Umbrella motion of phosphirane

Let x measure the pyramidal distortion at P in phosphirane (SMILES C1CP1), as mass-weighted distance from planarity along a relaxed path, in units of 2.1 √u Å. In cm⁻¹, on the whole line,

H = −3.82 d²/dx² + V, V = −47910x² + 25270x⁴.

V was fitted to MP2/def2-TZVPP energies for |x| ≤ 1.1 (rms error 1000 cm⁻¹); the rounded numbers define H. Bound the lowest even and odd levels, E₀ and E₁, and their difference δ. All claims are about this model, not about experiment.

Bounds, including derived ones and any figure marked "at most", are rounded outwards (lower ones down, upper ones up). Ratios and the percentage come from the printed numbers.

V has minima of −22708.4 at x = ±0.974, with harmonic quantum 1210. A tangent to V as a function of x² is an oscillator that lies under it:

V ≈ −22709.4 + 1.06082x² + 25270(x² − 0.947983)².

Dropping the last term gives E₀ ≥ −22708, from −22709.4 + √(3.82·1.06082). That falls short of the best upper bound below by 99.9% of the zero-point energy, 602.9. The tangent at x² = 0.94815 gives E₁ ≥ −22700, from −22717.4 + 3√(3.82·9.501).

Bazley and Fox keep part of what was dropped: R² ≥ RPR for any projector P. For that take

V = −42706.3 + 17792x² + 25270(x² − 1.3)².

Its oscillator has states |n⟩ at −42706.3 + 260.702(2n + 1), and R = x² − 1.3 has ⟨n|R|n⟩ = 0.007326(2n + 1) − 1.3 and ⟨n + 2|R|n⟩ = 0.007326√((n + 1)(n + 2)). The rest of V is 25270R². With P on the first N states of a given parity, only finitely many levels move. For N = 1, R|0⟩ = −1.293|0⟩ + 0.01036|2⟩, so the even block is

[−219, −338; −338, −41400],

with lowest eigenvalue at least −41403; the first unmoved even level is −40360. The smaller of the two bounds E₀, and is still below the tangent bound. Upper ends in the table are Ritz values in the same N + 1 states.

The width, and δ, are taken from the bounds on E₀ and E₁ before rounding.

N | E₀ | width of E₀ | δ | time
1 | [−41403, −1421] | 40000 | ≤ 40000 | 9 ms
16 | [−25865, −21160] | 4700 | ≤ 4500 | 30 ms
32 | [−22105.45405, −22105.45404] | 3.5×10⁻⁶ | ≤ 3.1×10⁻⁶ | 60 ms
48 | [−22105.45405, −22105.45404] | 1.9×10⁻¹⁶ | ≤ 1.9×10⁻¹⁶ | 100 ms
64 | [−22105.45405, −22105.45404] | 2.3×10⁻²⁶ | ≤ 2.5×10⁻²⁶ | 200 ms
80 | [−22105.45405, −22105.45404] | 2.1×10⁻³⁵ | ≤ 2.0×10⁻³⁵ | 200 ms
96 | [−22105.45405, −22105.45404] | 8.0×10⁻⁴⁵ | [1.12490×10⁻³⁹, 1.12492×10⁻³⁹] | 300 ms

The two brackets separate at N = 96. At N = 16 the lower bound on E₀ is off by at most 3800 and the upper one by at most 950. The last row also gives E₂ in [−20907.740, −20907.739] and E₃ in [−20907.740, −20907.739]. Since E₀ < V(0) = 0, the ground state of phosphirane dips at planarity; the higher eigenvalues of the last row's matrices show that exactly 45 levels lie below the barrier. The splitting is 3.3723×10⁻²⁹ to 3.3725×10⁻²⁹ Hz. The semiclassical estimate 1210·exp(−95.693)/√(eπ) = 1.14×10⁻³⁹, with the barrier integral at the harmonic level, is 1.01 times δ.

With the same V and other masses, and R chosen afresh for each:

change | kinetic coefficient | N | E₀ | δ | lower end/1.12490×10⁻³⁹
D for H on P | 2.22 | 135 | [−22248.4, −22248.3] | [2.7618×10⁻⁵³, 2.7619×10⁻⁵³] | 2.46×10⁻¹⁴
T for H on P | 1.64 | 150 | [−22312.9, −22312.8] | [1.2236×10⁻⁶², 1.2237×10⁻⁶²] | 1.09×10⁻²³

Gaps and ratios use the printed bounds unless stated. Intermediate decimals and uncertified values are each rounded from full precision. The final bounds are the row N = 96, and the worked block is the row N = 1.